Sturmian bounds for LiH₆⁸⁺ as a piece of the body-centred cubic lattice

Nuclei 1–7, of charges 1, 1, 1, 3, 1, 1, 1, are fixed at (0,2,1), (1,3,0), (2,0,1), (2,2,1), (3,1,0), (3,3,0) and (3,3,2), in units of 1.2/√3. An electron in ℝ³, at distances r₁, …, r₇ from them, has H = −½Δ − 1/r₁ − 1/r₂ − 1/r₃ − 3/r₄ − 1/r₅ − 1/r₆ − 1/r₇ in atomic units. We enclose its ground energy E.

Bounds are rounded outwards (lower ones down, upper ones up), and the ratios Mv/v up for E's lower bound and down for its upper one. Gaps and percentages of −E come from the printed bounds.

The point group Cs makes the sites within {1,3} and {2,5} equivalent. The table gives the distances Rᵢⱼ, the potential of the other charges Zⱼ, and ⟨H⟩ (rounded up) in each nucleus's own 1s orbital. Distances, overlaps and matrices are shown rounded, but used unrounded.
site | to 1 | to 2 | to 3 | to 4 | to 5 | to 6 | to 7 | Σ Zⱼ/Rᵢⱼ | 1s energy
1 | 0 | 1.2 | 1.96 | 1.39 | 2.30 | 2.30 | 2.30 | 4.81 | −4.75
2 | 1.2 | 0 | 2.30 | 1.2 | 1.96 | 1.39 | 1.96 | 5.51 | −5.16
4 | 1.39 | 1.2 | 1.39 | 0 | 1.2 | 1.2 | 1.2 | 4.78 | −9.26
6 | 2.30 | 1.39 | 2.30 | 1.2 | 1.39 | 0 | 1.39 | 5.54 | −5.18
7 | 2.30 | 1.96 | 2.30 | 1.2 | 1.96 | 1.39 | 0 | 5.11 | −4.91
Site 4 gives E ≤ −9.26, and merging all 9 units of charge gives E ≥ −40.5.

In the inner product of −½Δ + k²/2, k/rᵢ = Σₙ Pᵢₙ/n, where Pᵢₙ projects on the n² Sturmians of shell n about site i (hydrogen orbitals, all with exponent k). So H ≥ −k²/2 exactly when K = Σ ZᵢPᵢₙ/n is at most k (Birman–Schwinger). Past shell N, replacing 1/n by 1/(N+1) raises K and gives a lower bound on E, while replacing it by 0 gives an upper bound. As Σₙ Pᵢₙ = 1, either leaves a finite matrix.

For N = 1, K ≤ 4.5 + ½Σ ZᵢPᵢ₁, and that sum's nonzero eigenvalues are those of Mᵢⱼ = S(Rᵢⱼ)Zⱼ, with the overlap S(R) = (1+kR)e^(−kR). For a positive v, the top one lies between the least and greatest (Mv)ᵢ/vᵢ (Collatz–Wielandt). At k = 6.1, S(1.2) = 0.0055, S(1.39) = 0.0020 and the rest are under 0.0005. With v = 1 the greatest ratio is 3.027. So K ≤ 4.5 + 3.027/2 ≤ 6.1, and E ≥ −18.605.
For the upper bound, K ≥ Σ ZᵢPᵢ₁. At k = 3.05, S(1.2) = 0.120, S(1.39) = 0.076, S(1.96) = 0.018 and S(2.30) = 0.0072. Here are M, with its columns summed over equivalent sites, and a v:
M | 1,3 | 2,5 | 4 | 6 | 7 | v | Mv/v
1 | 1.018 | 0.127 | 0.229 | 0.007 | 0.007 | 0 | –
2 | 0.127 | 1.018 | 0.360 | 0.076 | 0.018 | 1 | 3.270
4 | 0.153 | 0.240 | 3 | 0.120 | 0.120 | 6 | 3.079
6 | 0.014 | 0.153 | 0.360 | 1 | 0.076 | 1 | 3.387
7 | 0.014 | 0.035 | 0.360 | 0.076 | 1 | 1 | 3.270
So K reaches 3.079 ≥ 3.05, and E ≤ −4.65125.

More shells, with k tuned, give these bounds in interval arithmetic. Only functions invariant under Cs are needed, as the ground state is positive.
N | functions | tail 9/(N+1) | lower | upper | gap/(−E) | time
1 | 5 | 9/2 | −18.1 | −4.8 | 144% | 50 ms
2 | 22 | 3 | −12.6 | −5.8 | 74% | 40 ms
3 | 58 | 9/4 | −10.5 | −7.3 | 35% | 50 ms
4 | 120 | 9/5 | −9.81 | −8.41 | 15% | 70 ms
6 | 350 | 9/7 | −9.46 | −9.04 | 4.5% | 0.2 s
8 | 768 | 1 | −9.37 | −9.17 | 2.2% | 1.0 s
11 | 1870 | 3/4 | −9.324 | −9.238 | 0.93% | 6.4 s
From N = 6 to 11 the gap falls like N^−2.6. At N = 11 the printed upper bound still doesn't beat site 4's single orbital, −9.26. An uncertified Ritz calculation in 346 Gaussians gives −9.290.

A cut only misprices the weight beyond it. Here, uncertified, are the N = 11 trial state's weights ⟨Pᵢₙ⟩ in percent, the Gaussians' ⟨1/rᵢ⟩ = −∂E/∂Zᵢ, and the same derivative of the N = 2 lower bound.
site | n=1 | 2 | 3 | 4 | 5 | 6 | n>6 | ⟨1/rᵢ⟩ | at N=2
1 | 0.3 | 3.1 | 15.0 | 30.9 | 24.3 | 8.8 | 17.6 | 0.716 | 1.65
2 | 1.1 | 8.0 | 26.1 | 32.7 | 13.9 | 5.5 | 12.7 | 0.848 | 1.66
4 | 86.0 | 13.1 | 0.8 | 0.1 | <0.1 | <0.1 | <0.1 | 3.00 | 4.93
6 | 1.2 | 8.5 | 27.0 | 32.2 | 12.8 | 5.6 | 12.7 | 0.858 | 1.66
7 | 0.8 | 6.9 | 24.9 | 33.8 | 15.3 | 5.6 | 12.7 | 0.829 | 1.66
So ⟨−½Δ⟩ ≈ −9.290 + 2×0.716 + 2×0.848 + 3×3.00 + 0.858 + 0.829 ≈ 4.5. Cutting only some sites from 8 shells to 2 drops the lower bound from −9.368 to −10.26 for {1,3} (9.7% of −E), −10.07 for {2,5} (7.6%), −9.696 for {7} (3.6%), −9.684 for {6} (3.4%) and −9.369 for {4} (0.011%).

Changing the charge of {6}, at N = 8:
charge | E
0.25 | [−8.73, −8.54]
0.5 | [−8.94, −8.75]
0.75 | [−9.16, −8.96]
1 | [−9.37, −9.17]
1.25 | [−9.59, −9.38]
1.5 | [−9.81, −9.60]
E is concave in it, with slope −⟨1/r₆⟩. So the chords from 1 to 0.25 and 1.5 prove 0.58 ≤ ⟨1/r₆⟩ ≤ 1.28.